A local average in the hard-core lattice gas on a three-dimensional net with coordination 4

The infinite net has sites A, B, C and D in each cell (x,y,z). The bonds are A–B, A–B(0,−1,0), A–C, A–C(0,0,−1), B–D, B–D(0,0,−1), C–D(1,−1,0), C–D(1,0,−1) and their translates, where a bare letter means cell 0. Each site holds n = 0 or 1 particles. The Boltzmann weight has a factor (1 − nᵢnⱼ) for each bond. Bound ⟨nᵢ⟩ on site B, averaged over the lattice's symmetries, in any periodic Gibbs state.

Bounds are rounded outwards (lower ones down, upper ones up), and the gaps between them come from the printed numbers.

Averaging over lattice symmetries keeps a state Gibbs. In a Gibbs state any finite set of free sites has Boltzmann probabilities given its boundary (the Dobrushin–Lanford–Ruelle equations), but the boundary's distribution is unknown. So any quantity's average lies between its least and greatest conditional mean, and terms that average to zero by symmetry may be added to it first. The tables give these conditional means, with one boundary state for each distinct row of means, and in each ⟨X⟩ is the wanted average. Boundary states that break an exclusion, or leave the free sites no allowed state, cannot occur and are left out.

Let site 0 = A be free, with the boundary 1 = B, 2 = B(0,−1,0), 3 = C, 4 = C(0,0,−1). Take X = n₀ and Y = (n₁ + n₂ + n₃ + n₄)/4. By symmetry ⟨X⟩ = ⟨Y⟩.
boundary | odds 0:1 | X | Y | X − (2/3)(X − Y) | X − (1/3)(X − Y)
0000 | 1:1 | 1/2 | 0 | 1/6 | 1/3
0001 | 1:0 | 0 | 1/4 | 1/6 | 0.083
0011 | 1:0 | 0 | 1/2 | 0.333 | 0.167
0111 | 1:0 | 0 | 3/4 | 0.500 | 0.250
1111 | 1:0 | 0 | 1 | 0.667 | 1/3
X − (2/3)(X − Y) is least at 0000 and 0001, so ⟨X⟩ ≥ 1/6. X − (1/3)(X − Y) is greatest at 0000 and 1111, so ⟨X⟩ ≤ 1/3.

Let sites 0 = B(0,−1,0) and 1 = A be free, with the boundary 2 = A(0,−1,0), 3 = D(0,−1,0), 4 = D(0,−1,−1), 5 = B, 6 = C, 7 = C(0,0,−1). Take X = (n₀ + n₁)/2, Y = (n₂ + n₃ + n₄ + n₅ + n₆ + n₇)/6, V = (n₀n₆ + n₁n₄)/2 and W = (n₂n₃ + n₅n₇)/2. By symmetry ⟨X⟩ = ⟨Y⟩ and ⟨V⟩ = ⟨W⟩.
boundary | odds 00:01:10 | X | Y | V | W | X − (1/2)(X − Y) + (1/6)(V − W) | X − (1/6)(X − Y) + (1/17)(V − W)
000000 | 1:1:1 | 1/3 | 0 | 0 | 0 | 1/6 | 0.278
000001 | 1:0:1 | 1/4 | 1/6 | 0 | 0 | 0.208 | 0.236
000010 | 1:0:1 | 1/4 | 1/6 | 1/4 | 0 | 0.250 | 0.251
000011 | 1:0:1 | 1/4 | 1/3 | 1/4 | 0 | 0.333 | 341/1224
000101 | 1:0:1 | 1/4 | 1/3 | 0 | 1/2 | 0.208 | 0.234
000111 | 1:0:1 | 1/4 | 1/2 | 1/4 | 1/2 | 0.333 | 0.277
001001 | 1:0:0 | 0 | 1/3 | 0 | 0 | 1/6 | 0.056
001011 | 1:0:0 | 0 | 1/2 | 0 | 0 | 0.250 | 0.083
001101 | 1:0:0 | 0 | 1/2 | 0 | 1/2 | 1/6 | 0.054
001111 | 1:0:0 | 0 | 2/3 | 0 | 1/2 | 0.250 | 0.082
011011 | 1:0:0 | 0 | 2/3 | 0 | 0 | 0.333 | 0.111
011111 | 1:0:0 | 0 | 5/6 | 0 | 1/2 | 0.333 | 0.109
110101 | 1:0:0 | 0 | 2/3 | 0 | 1 | 1/6 | 0.052
110111 | 1:0:0 | 0 | 5/6 | 0 | 1 | 0.250 | 0.080
111111 | 1:0:0 | 0 | 1 | 0 | 1 | 0.333 | 0.108
X − (1/2)(X − Y) + (1/6)(V − W) is least at 000000, 001001 and two other rows, so ⟨X⟩ ≥ 1/6. X − (1/6)(X − Y) + (1/17)(V − W) is greatest at 000011, so ⟨X⟩ ≤ 341/1224.

Using every such identity gives a linear program for the boundary states' probabilities. Each row below adds one set of free sites, which replaces any that it contains. Gaps are relative to |⟨nᵢ⟩|, which is 0.218 at the Monte Carlo estimate.
region added | unknowns | ⟨nᵢ⟩ ≥ | ⟨nᵢ⟩ ≤ | gap | time
each single site | 10 | 0.166 | 0.334 | 77% | <0.01 s
B(0,−1,0), A | 36 | 0.166 | 0.267 | 46% | 0.01 s
C(0,0,−1), A | 72 | 0.166 | 0.259 | 43% | 0.02 s
A, C, A(0,0,1) | 172 | 0.176 | 0.259 | 38% | 0.04 s
A, B, A(0,1,0) | 272 | 0.187 | 0.259 | 33% | 0.06 s
C(0,0,−1), A, C, A(0,0,1) | 664 | 0.187 | 0.253 | 30% | 0.2 s
C(0,1,−1), A, B, C, A(0,1,0) | 1,584 | 0.198 | 0.247 | 22% | 3 s
D(1,0,−1), C(0,1,−1), A, B, C, A(0,1,0) | 1,600 | 0.198 | 0.247 | 22% | 1 s

In row 5, the range is [0.000, 0.501] from one region and its own symmetries alone, [0.176, 0.267] with identities between single sites and [0.187, 0.259] with those between pairs. The largest shifts, in total variation, that each neighbour alone can cause in a site's distribution sum to as much as 4×1/2 = 2.00, so Dobrushin's criterion does not apply. With an added weight w^(nᵢ) for each site, row 5 gives [0.177, 0.234] at w = 4/5, [0.181, 0.244] at w = 7/8, [0.193, 0.274] at w = 8/7 and [0.196, 0.284] at w = 5/4.